Relaxation rate of a kinetically constrained three-state chain

In equilibrium the sites of an infinite chain independently hold 0, 1 or 2, with probabilities 1/4, 1/2 and 1/4. Site i is redrawn at rate 1 in the surroundings 0·0, 0·1, 0·2, 1·1, 1·2, 2·1 (the dot is site i), and is frozen otherwise. Bound the generator's gap Δ.

All bounds are rounded outwards (lower ones down, upper ones up). The percentage width comes from the printed bounds, as does the percentage after “at least”, which is rounded down.

Minus the generator is H = Σhᵢ, where hᵢ = g(1 − average over site i), and the rate g depends on the context, which is written with a dot for that site. A site with 1 on its right is always mobile, so that string can spread to free any site, and only constants are invariant.

On 2 free sites (in parentheses) between fixed ones, the slowest blocks of H are
0(00,01,02,10,11,12,20,21,22)0: [[6,−2,−1,−2,0,0,−1,0,0], [−1,5,−1,0,−2,0,0,−1,0], [−1,−2,6,0,0,−2,0,0,−1], [−1,0,0,2,0,0,−1,0,0], [0,−1,0,0,2,0,0,−1,0], [0,0,−1,0,0,2,0,0,−1], [−1,0,0,−2,0,0,3,0,0], [0,−1,0,0,−2,0,0,3,0], [0,0,−1,0,0,−2,0,0,3]]/4, characteristic polynomial x(x − 1)⁴(4x² − 8x + 1)², eigenvalues 0, (2 − √3)/2 (×2), 1 (×4), (2 + √3)/2 (×2)
1(00,01,02,11,12,21,22)0: [[3,−2,−1,0,0,0,0], [−1,5,−1,−2,0,−1,0], [−1,−2,6,0,−2,0,−1], [0,−1,0,2,0,−1,0], [0,0,−1,0,2,0,−1], [0,−1,0,−2,0,3,0], [0,0,−1,0,−2,0,3]]/4, characteristic polynomial x(x − 1)²(16x² − 32x + 13)(4x² − 8x + 1), eigenvalues 0, (2 − √3)/2, (4 − √3)/4, 1 (×2), (4 + √3)/4, …

Upper bounds. A test function Σₓe^(ikx)uₓ gives Δ ≤ f/S, its Dirichlet form over its variance, per site. Below, [w] is 1 where the string w occurs and 0 elsewhere. For u = [20] at k = π, f sums probability × rate × |change|² over one direction of each move that contributes: 0(2→0)0 1/64 × 1/4 × 1; 0(2→1)0 1/64 × 1/2 × 1; 2(1→0)1 1/16 × 1/4 × 1; 2(2→0)1 1/32 × 1/4 × 1. S is the Fourier sum of the covariances at all distances. The best few distinct bounds from each length of string, with k the best multiple of π/2 or π/3 for each u:
u | mean | covariance at distance 0, 1, … | k | S | f | Δ ≤
[0] | 1/4 | 3/16 | 0 | 3/16 | 9/64 | 3/4
[10] | 1/8 | 7/64, −1/64 | π | 9/64 | 11/128 | 11/18
[20] | 1/16 | 15/256, −1/256 | π | 17/256 | 9/256 | 9/17
[120] | 1/32 | 31/1024, −1/1024, −1/1024 | π/2 | 33/1024 | 3/128 | 8/11
[222] | 1/64 | 63/4096, 15/4096, 3/4096 | 0 | 99/4096 | 15/1024 | 20/33
Optimizing u on 1, 2, 3, 4, 5 sites (2, 6, 18, 54, 162 parameters, 0.2 s) gives Δ ≤ 3/4, 0.404, 0.287, 0.267, 0.263 at k = 0, π, 25π/48, 25π/48, 25π/48.

Lower bounds. Let εₘ be the least nonzero level of m consecutive terms with the worst fixed boundary. Terms more than 1 apart commute, so their products are ≥ 0, and ‖h‖ ≤ 1. Squaring the block and adding its translates, as Knabe did, then gives Δ ≥ (mεₘ − 1)/(m − 1), which no length below makes positive. More flexibly, a semidefinite program makes Σᵢⱼhᵢhⱼ/(m − |i − j|) − γΣhᵢ/m + Y⊗1 − 1⊗Y ≥ 0 on the block, where Y acts on the excited states of m − 1 terms, within each class of strings that they connect. Over all translates Y cancels and only distant products are missing, so H² ≥ γH and Δ ≥ γ.
m | largest matrix | εₘ ≥ | that boundary | unknowns in Y | γ | seconds
2 | 9 | 0.1339 | 0…0 | 18 | fails (≈ −0.63) | 0.04
3 | 27 | 0.0294 | 1…0 | 260 | 0.0348 | 0.2
4 | 81 | 0.0321 | 1…0 | 3009 | 0.0613 | 9
5 | 243 | 0.0324 | 1…0 | – | not run | 0.3

What mattered at m = 3. Each version of that inequality is limited by a worst block state (uncertified), whose products at distance 0, 1, … add up to about the best γ, in units of its energy. With Y = 0 it has 10, 50, 40% of its energy on successive terms, whereas Y forces equal shares.
version | % of its energy in the leading contexts | products by distance | γ
Y = 0 | 0·0: 76, 0·1: 9, 1·1: 7, 0·2: 4, the rest: 4 | 1.000, −1.456, ≈0 | none
no products beyond distance 1 | 0·0: 96, 0·1: 2, 0·2: 1, the rest: 1 | 1.000, −1.568 | none
full | 2·1: 80, 1·1: 7, 0·0: 4, 0·1: 3, the rest: 6 | 1.0000, −1.0545, 0.0894 | 0.0348

So 0.0613 ≤ Δ ≤ 0.263, a width of 77% of the upper bound. The level ε₅ ≤ 0.0325, with <1, 1, 17, 51, 31% of its energy on successive terms, lies at least 46% below Δ: the ends put it inside the bulk gap.